A band-filling lower bound for the infinite-U Hubbard model on the checkerboard lattice at n = 2/3

Spin-½ electrons move on an infinite two-dimensional lattice with sites A and B in each cell, and the operators c are projected so that no site is doubly occupied. Each cell's bonds, with the far end's cell offset in brackets, are of two types:
  α (sides): A–B, A–B(1,0), B–A(0,1), A–B(1,−1)
  β (diagonals): A–A(1,0), B–B(0,1)
Each site has six bonds.

  H = −Σ_bonds t T_ij,

with T_ij = Σ_σ (c†_iσ c_jσ + h.c.) and n_i = n_i↑ + n_i↓. Here t = 1. There are n = 2/3 electrons per site, or 4/3 per cell, and e is the ground-state energy per site. How well does Pauli's principle for the projected operators bound e?

Bounds are rounded outwards (lower ones down, upper ones up), and a tiny safety margin can shift even round values. Gaps and percentages come from the printed numbers.

All sites are equivalent, so a ground state averaged over lattice symmetries and spin rotations has ⟨n_iσ⟩ = 1/3. The projected operators obey {c_iσ, c†_jσ} = δ_ij (1 − n_i,−σ), so a level ε of the hopping matrix holds at most 2/3 of an electron of each spin. For any μ,
  e ≥ (2/3)μ + 2 avg f(ε), with f = min(0, τ) and τ = (2/3)(ε − μ),
where avg is the mean over the levels.

At wave vector k the levels solve ε² + (2 cos k₁ + 2 cos k₂)ε − 4 − 4 cos k₁ − 4 cos k₂ = 0. Let w sum the products of t over the walks of j steps from A to each site. By j:
    1: 1 on A(−1,0), B(0,−1), B, B(1,−1), A(1,0), B(1,0). Σw² = 6.
    2: 6 on A; 2 on 8 sites; 1 on 14 sites. Σw² = 82.
    3: 14 on 4 sites; 13 on A(−1,0), A(1,0); 12 on A; 8 on A(0,−1), A(0,1); 6 on 4 sites; 5 on 8 sites; 4 on A(−2,0), A(2,0); 2 on 10 sites; 1 on 14 sites. Σw² = 1824.
    4: 82 on A; 58 on 4 sites; 54 on A(−1,0), A(1,0); 50 on A(0,−1), A(0,1); 36 on 4 sites; 32 on 8 sites; 26 on A(−2,0), A(2,0); 14 on 10 sites; 10 on 4 sites; 8 on 8 sites; 6 on A(−3,0), A(3,0); 3 on 16 sites; 2 on A(0,−3), A(0,3); 1 on 14 sites. Σw² = 48850.
    5: 340 on A; 312 on 4 sites; 288 on A(−1,0), A(1,0); 252 on A(0,−1), A(0,1); 200 on 4 sites; 176 on 8 sites; 140 on A(−2,0), A(2,0); 100 on A(0,−2), A(0,2); 98 on 4 sites; 96 on 4 sites; 74 on 4 sites; 60 on 8 sites; 45 on A(−3,0), A(3,0); 30 on 4 sites; 28 on 8 sites; 26 on 4 sites; 20 on A(0,−3), A(0,3); 14 on 4 sites; 11 on 8 sites; 8 on A(−4,0), A(4,0); 6 on 8 sites; 4 on 16 sites; 2 on A(0,−4), A(0,4); 1 on 14 sites. Σw² = 1410736.
The moment M_j = avg ε^j is (−1)^j w at the start, and M_2j = Σw². These and longer walks give M_1 = 0, M_2 = 6, M_3 = −12, M_4 = 82, M_5 = −340, M_6 = 1824, M_7 = −9184 and M_8 = 48850.

A site's |t| add up to 6, so x = ε/6 lies in [−1, 1], and any polynomial p(x) ≤ f there gives a bound. It suffices that p ≤ 0 and p ≤ τ, which exact root isolation confirms. The mean of x^j is M_j/6^j, shown rounded where it is long.
  μ = 0: τ = (2/3)ε, p = −2.448x² + 2x − 0.409, and 0 + 2(−0.409 − 2.448 × 1/6) gives e ≥ −1.6340.
  μ = 1.1: τ = (2/3)ε − 11/15, p = −2.585x⁴ − 4.425x³ − 2.338x² + 3.62x − 0.753, and 11/15 + 2(−0.753 − 2.338 × 1/6 − 4.425 × (−1/18) − 2.585 × 41/648) gives e ≥ −1.3875.
  μ = 1.5: τ = (2/3)ε − 1, p = −5.719x⁶ − 13.872x⁵ − 11.562x⁴ − 3.567x³ − 0.127x² + 4.07x − 1.003, and 1 + 2(−1.003 − 0.127 × 1/6 − 3.567 × (−1/18) − 11.562 × 41/648 − 13.872 × (−0.043724) − 5.719 × 19/486) gives e ≥ −1.3492.
For the last, with each entry rounded from its exact value:
ε | τ | f | p
−6 | −5.000 | −5.000 | −5.042
−4.5 | −4.000 | −4.000 | −4.006
−3 | −3.000 | −3.000 | −3.002
−1.5 | −2.000 | −2.000 | −2.006
0 | −1.000 | −1.000 | −1.003
1.5 | 0 | 0 | −0.109
3 | 1.000 | 0 | −0.691
4.5 | 2.000 | 0 | −7.495
6 | 3.000 | 0 | −31.780

Upper bounds come from trial states. Uncorrelated sites, filled at random, have energy 0. A Fermi sea with one fixed spin direction on each site (a net spin of 0.33 per site) gives e ≤ −0.6666. Separate strips holding 5/6 of the bonds, in matrix-product states of bond dimension 120, give e ≤ −0.9526. A gap is the distance from a lower bound to −0.9526, relative to the energy 0.9526 gained over the uncorrelated sites.

Higher degrees use longer walks:
highest degree allowed | μ | lower bound | gap | seconds
2 | 0 | −1.6340 | 72% | 0.1
4 | 1.1 | −1.3875 | 46% | 0.1
6 | 1.5 | −1.3492 | 42% | 0.1
8 | 1.69 | −1.3394 | 41% | 0.2
12 | 1.82 | −1.3360 | 40% | 0.3
16 | 1.85 | −1.3347 | 40% | 0.5
24 | 1.92 | −1.3339 | 40% | 0.7

Without the projection, the degree-24 bound on the free band is −2.0911, a gap of 120%. The table's last row closes 67% of that.

Anderson's bound instead spreads one cell of H − μN over equivalent terms of an operator h on the sites A01 B01 A02 B10 A11 B11, numbered from 1, and takes its lowest level over all particle numbers. Sites are named by position, so B10 is site B of cell (1,0). The best weights, at μ = 4, round to
  h = −2(T_14 + T_56)/2 − T_16 − T_45 − 2(T_15 + T_46)/2 − 4(n_1 + n_6)/2 − 4(n_4 + n_5)/2.
With 0, 1, 2, … electrons the lowest levels are about 0.00, −5.00, −8.000, −8.000, −8.000, −8.000, −8.000. The proved minimum gives e ≥ [−8.0001 + 4 × 4/3]/2 ≥ −1.3334.
Below, n varies, and new upper bounds are from mean-field states.
n | no projection | degree 24 | cluster | upper bound
1/8 | −0.6609 | −0.6553 | −0.7501 | −0.5781
1/4 | −1.1618 | −1.1204 | −1.3300 | −0.9052
1/2 | −1.8222 | −1.5684 | −1.6668 | −0.9999
2/3 | −2.0911 | −1.3339 | −1.3334 | −0.9526
3/4 | −2.1629 | −1.0068 | −1.0001 | −0.4999
7/8 | −2.1623 | −0.5086 | −0.5001 | −0.2499
The cluster beats the degree-24 bound at n = 2/3, 3/4 and 7/8.

Result: −1.3334 ≤ e ≤ −0.9526, a gap of 40%. The lower bound comes from the cluster, as worked above. The best mean-field energy found, −0.6666, is too high by 0.2860 to 0.6668.